Three spin-½ fermions in a quartic double well, in one dimension

Three spin-½ fermions (ħ = m = 1) move in the continuum on the whole line, in the potential v(x) = 0.1x⁴ − 0.4x² + 0.1x. They have the softened dipolar repulsion w(r) = 0.5/(r² + 1)^(3/2). E is the lowest doublet, and E′ the lowest quartet.

Bounds, including those on orbital energies and Onsager's cost, are rounded outwards (lower ones down, upper ones up). Tabulated gaps and the percentage recovered come from the printed numbers.

Cutting the line at ±5 with Neumann conditions can only lower E, and v ≥ 52.000 outside. With one, two or three particles out there, their repulsion dropped and the rest bounded as below, the energy is at least 0.099 + 52.000 = 52.099, −0.051 + 2 × 52.000 = 103.949 or 3 × 52.000 = 156.000. So a lower bound for |x| < 5 holds on the whole line, up to 52.099.

Inside the cuts, orbitals 1 to 4 have energies of at least −0.051, 0.391, 1.254, 2.260. Dropping w gives E ≥ −2 × 0.051 + 0.391 = 0.289.

Onsager: w is positive definite, so the three particles with countercharges 0.8, 0.8 and 0.9 at −1.5, −0.5 and 1.25 have energy ≥ 0, self-terms included. In place of their repulsion, v gains 0.8w(|x + 1.5|) + 0.8w(|x + 0.5|) + 0.9w(|x − 1.25|), at a cost of ½(3 + 0.8² + 0.8² + 0.9²)w(0) + 0.64w(1) + 0.72w(1.75) + 0.72w(2.75) ≤ 1.444. The new levels inside the cuts give E ≥ 2 × 0.455 + 0.837 − 1.444 = 0.303, recovering 3% of w's effect (about 0.424).

A preliminary trial state gives E ≤ 0.72. Bazley's inequality w ≥ P[P(w + c)⁻¹P]⁻¹P − c holds for any projection P and shift c > 0. If P keeps the orbital products with energy under the cutoff 0.72 + 3c, all others stay at or above 0.72, and a finite matrix gives the bound. Projected singly, the pairs in the orbitals (1,1,2), even or odd under exchange, would trade means for harmonic means:
pair | number | ⟨w⟩ | 1/⟨1/(w + 0.2)⟩ − 0.2
(1,1) even | 1 | 0.224 | 0.162
(1,2) odd | 1.5 | 0.155 − 0.094 ≈ 0.061 | 0.049
(1,2) even | 0.5 | 0.155 + 0.094 ≈ 0.249 | 0.185
First order is about 0.289 + 0.224 + 1.5 × 0.061 + 0.5 × 0.249 ≈ 0.729. The cutoff 1.32 keeps three doublets and gives 0.653. The best trial state's main configurations in the first eight orbitals have these uncertified weights.
orbitals | energy | in that matrix's lowest state | in the best trial state
(1,1,2) | −2 × 0.051 + 0.391 = 0.289 | 0.9976 | 0.9893
(1,2,3) | −0.051 + 0.391 + 1.254 = 1.594 | left out | 0.0054
(1,1,3) | −2 × 0.051 + 1.254 = 1.152 | 0.0022 | 0.0025
(1,1,4) | −2 × 0.051 + 2.260 = 2.158 | left out | 0.0011
(2,3,3) | 0.391 + 2 × 1.254 = 2.899 | left out | 0.0007
(1,3,4) | −0.051 + 1.254 + 2.260 = 3.463 | left out | 0.0002
all others | – | 0.0002 | 0.0008

Rayleigh–Ritz with walls at ±5 gives upper bounds, and gaps are relative to w's effect, 0.424.
c | cutoff | Neumann states | lower | upper | gap | time
0.2 | 1.32 | 3 | 0.653 | 0.729 | 18% | 50 ms
0.7 | 2.82 | 10 | 0.698 | 0.718 | 4.7% | 50 ms
1.5 | 5.22 | 30 | 0.7108 | 0.7138 | 0.71% | 60 ms
3 | 9.72 | 91 | 0.71270 | 0.71314 | 0.10% | 60 ms
5 | 15.72 | 231 | 0.712977 | 0.713029 | 0.012% | 0.10 s
10 | 30.72 | 903 | 0.7130103 | 0.7130167 | 0.0015% | 0.79 s
So 0.7130103 ≤ E ≤ 0.7130167. Even without w, the enclosures of the orbital energies would leave a gap of 4.9×10⁻⁶. The trial state has ⟨Σw⟩ ≈ 0.406 and largest natural occupations 1.995, 1.000, 0.004, 0.001.

The same method encloses the other state.
state | bound without w (inside the cuts) | main orbitals and weight | lower | upper | minus E
lowest quartet | 1.594 | (1,2,3), over 99% | 1.838018 | 1.838037 | [1.1250013, 1.1250267]

Other repulsions give:
w | E | E′ − E
0.05/(r² + 1)^(3/2) | [0.33407, 0.33409] | [1.28645, 1.28649]
0.125/(r² + 1)^(3/2) | [0.39916, 0.39918] | [1.25817, 1.25821]
0.25/(r² + 1)^(3/2) | [0.50587, 0.50589] | [1.21230, 1.21234]
0.75/(r² + 1)^(3/2) | [0.91229, 0.91232] | [1.04316, 1.04320]